Bounds on CH₂⁶⁺ (line, R = 1 bohr) carried over from other molecules

Two electrons move in the continuum around fixed nuclei: H(1), C and H(2) lie on a line in that order, with spacing R, where R = 1. In atomic units Ĥ = h₁ + h₂ + 1/r₁₂, with h = −∇²/2 − 1/r_H(1) − 6/r_C − 1/r_H(2). Energies omit the nuclear repulsion, 2·6/1 + 1/2 = 12.5. The point group is D∞h, of whose rotations about the z axis only multiples of 45° are used to sort the states. How well do certified results for other charges and sizes bound the energy E of its lowest singlet and triplet, with no new integral?

Bounds are rounded outwards (lower ones down, upper ones up), with L/κ and its weighted sum rounded down and the cost of missing charge up. Percentages come from the printed numbers.

Let another molecule have the certified lower bound L, and fit on some of these centres when enlarged κ times. Scaling gives κT − ΣZ/r + 1/r₁₂ ≥ L/κ with its charges Z, where T is the kinetic energy. Averaging over equivalent placings shares those charges out. From a library of solved molecules of comparable charge and size, a linear program picks some, with weights w that use no more repulsion than Ĥ has (Σw ≤ 1), and leave a share t = 1 − Σwκ ≥ 0 of T. If charges totalling z are missing once w is rounded down, they and tT are bounded like a hydrogenic atom, which costs z²/t for singlets and 5z²/(8t) for triplets. Then E is at least Σ wL/κ less that cost. Each row names a molecule, its charges and the centres that it is put on, and κ is the first two centres' distance here over that in the molecule (rounded up if irrational). The linear program is run with molecules of up to two and then three centres, and a run is left out if it closes under a tenth of the remaining gap to the direct upper bound below.

singlets of diatomics | L | κ | Z at H(1) | Z at C | L/κ | w
BHe⁵⁺ (5, 2) on C, H(1) | −25.252 | 1/1.25 = 0.8 | 1 | 5 | −31.565 | 0.906
FHe⁹⁺ (9, 2) on C, H(1) | −82.228 | 1/0.6 = 5/3 | 1 | 9 | −49.337 | 0.093
weighted sum |  | 0.8798 | 0.999 | 5.367 | −33.1863 | 0.999

With z = 2·0.001 + 0.633 and t = 0.1202, E ≥ −33.1863 − 3.3547 = −36.5410. From above, the library's best singlet trial function for this shape, that of BeHe₂⁶⁺ (2, 4, 2) on H(1), C, H(2), with κ = 2/3, has T ≤ 13.597, 1/r₁₂ ≤ 2.181 and Σ1/r ≥ 1.341 at H(1)/H(2) and 7.352 at C, so E ≤ 13.597/(2/3)² + (2.181 − 2·1.341 − 6·7.352)/(2/3) ≤ −36.326.

triplets of diatomics | L | κ | Z at H(1) | Z at C | L/κ | w
BHe⁵⁺ (5, 2) on C, H(1) | −19.284 | 1/1.25 = 0.8 | 1 | 5 | −24.105 | 0.835
FHe⁹⁺ (9, 2) on C, H(1) | −57.322 | 1/0.6 = 5/3 | 1 | 9 | −34.394 | 0.164
weighted sum |  | 353/375 | 0.999 | 5.651 | −25.7683 | 0.999

With z = 2·0.001 + 0.349 and t = 22/375, E ≥ −25.7683 − 1.3126 = −27.0809.

triplets of up to three centres | L | κ | Z at H(1) | Z at C | L/κ | w
LiH₂³⁺ (1, 3, 1) on H(1), C, H(2) | −6.866 | 1/2.5 = 0.4 | 1 | 3 | −17.165 | 0.25
BeH₂⁴⁺ (1, 4, 1) on H(1), C, H(2) | −12.591 | 1/1.25 = 0.8 | 1 | 4 | −15.739 | 0.1875
BeHe₂⁶⁺ (2, 4, 2) on H(1), C, H(2) | −15.470 | 1/1.5 = 2/3 | 2 | 4 | −23.205 | 0.1875
NeH⁹⁺ (10, 1) on C, H(1) | −64.576 | 1/0.6 = 5/3 | 0.5 | 10 | −38.746 | 0.375
weighted sum |  | 1 | 1 | 6 | −26.1230 | 1

No charge is missing, so E ≥ −26.1230. From above, the library's best triplet trial function for this shape, that of BH₂⁵⁺ (1, 5, 1) on H(1), C, H(2), with κ = 1, has T ≤ 15.349, 1/r₁₂ ≤ 1.093 and Σ1/r ≥ 2.227 at H(1)/H(2) and 6.160 at C, so E ≤ 15.349 + (1.093 − 2·2.227 − 6·6.160) ≤ −24.972.

Solving this system directly shows the losses. In brackets is each bound's distance from the direct upper bound, relative to the ionization energy (the ion's ground energy, from a separate trial function, less this level's upper bound: −20.001 + 36.408 = 16.407 for ¹Σg⁺, −20.001 + 25.562 = 5.561 for ³Σu⁺):

spin | direct enclosure | direct, without electron repulsion | carried lower bounds | carried upper bound
singlet | [−36.40803446, −36.40802749] | −40.004 (22%) | −36.5410 (0.81%) | −36.326 (0.50%)
triplet | [−25.563234, −25.562971] | −26.875 (24%) | −27.0809 (27%), −26.1230 (10%) | −24.972 (11%)

The carried bounds alone put the triplet at least 10.2030 above the singlet.